Temple and Schur bounds for V₄ as a square with coupled diagonals

All 4 sites are V⁴⁺ (s = 1/2). H = Σ J Sᵢ·Sⱼ over 6 bonds (model values, cm⁻¹):
J = 250 on 3–4
J = 220 on 1–4
J = 200 on 1–2
J = 180 on 2–3
J = 40 on 1–3, 2–4
Bound E(S), the lowest energy of total spin S, and find the ground state's spin.

Bounds are rounded outwards (lower ones down, upper ones up), and the terms of Schur's sum are rounded up. Errors and differences come from the printed numbers.

With S(…) summing spins, H is H₀ = 40 S₁·S₃ + 40 S₂·S₄ + 200 S(1,3)·S(2,4) plus V = 20 S₁·S₄ − 20 S₂·S₃ + 50 S₃·S₄. If S(1,3) and S(2,4) have spins a and b, H₀ has Kambe's levels ε = −80 a(a+1) − 80 b(b+1) + 100 S(S+1) − 60. Piece by piece,
  20 S₄·S(1,3) ≥ −20×(1/2)×(1 + 1) = −20
  −20 S₂·S₃ ≥ −20×(1/2)×(1/2) = −5
  30 S₃·S₄ ≥ −30×(1/2)×(1/2 + 1) = −22.5
Pairs in several pieces get their full J: 30 + 20 = 50 on 3–4. So V ≥ −20 − 5 − 22.5 = −47.5.

By Weyl, a sector's nth level is at least its nth ε − 47.5; ρ is this bound for n = 2. Its first Kambe state has ⟨H⟩ = η ≥ E, where each bond of V adds J × projection factors × the dot product of the groups it joins. V's squared elements w to other states follow from 6j symbols, and only nonzero ones are listed. Temple gives E ≥ η − Σw/(ρ − η) if η < ρ. The Schur complement gives E ≥ L if L < ρ and Σ w/(ε − 47.5 − L) ≤ η − L.

S = 1, 3 multiplets: (a, b) = (1, 1) at ε = −180, (0, 1) at −20, (1, 0) at −20.
  η = −180 + 20×(1/2)×(1/2)×(−1) − 20×(1/2)×(1/2)×(−1) + 50×(1/2)×(1/2)×(−1) = −192.5, and ρ = −67.5.
  To (0, 1) at −20: w = (20 + 20 − 50)²×1/8 = 12.5
  To (1, 0) at −20: w = (20 + 20 + 50)²×1/8 = 1012.5
  Temple: E ≥ −192.5 − 1025/125 ≥ −200.70.
  Schur: L = −200.23 works, as 12.5/132.73 + 1012.5/132.73 ≤ 0.095 + 7.629 = 7.724 ≤ 7.73.

S = 0, 2 multiplets: (a, b) = (1, 1) at ε = −380, (0, 0) at −60.
  η = −380 + 20×(1/2)×(1/2)×(−2) − 20×(1/2)×(1/2)×(−2) + 50×(1/2)×(1/2)×(−2) = −405, and ρ = −107.5.
  To (0, 0) at −60: w = (20 − 20 − 50)²×3/16 = 468.75
  Temple: E ≥ −405 − 468.75/297.5 ≥ −406.58.
  Schur: L = −406.57 works, as 468.75/299.07 ≤ 1.568 ≤ 1.57.

Diagonalization certifies −198.364 ≤ E(1) ≤ −198.363. Errors from that upper end, relative to η − E ≈ −192.5 + 198.363 = 5.863, with Schur and Ritz keeping the lowest Kambe states exactly:
  Weyl: ≥ −227.5 (497%)
  Temple: ≥ −200.70 (40%)
  1 state: ≥ −200.23 (32%), ≤ −192.5 (100%)
Second-order perturbation theory, −192.5 − 12.5/160 − 1012.5/160 ≈ −198.91, is too low by 9.3% of η − E.

For other spins Weyl gives E(2) ≥ 172.5 from (1, 1). So S = 0 is lowest, by between −198.364 + 405 = 206.636 and −198.363 + 406.57 = 208.207 cm⁻¹.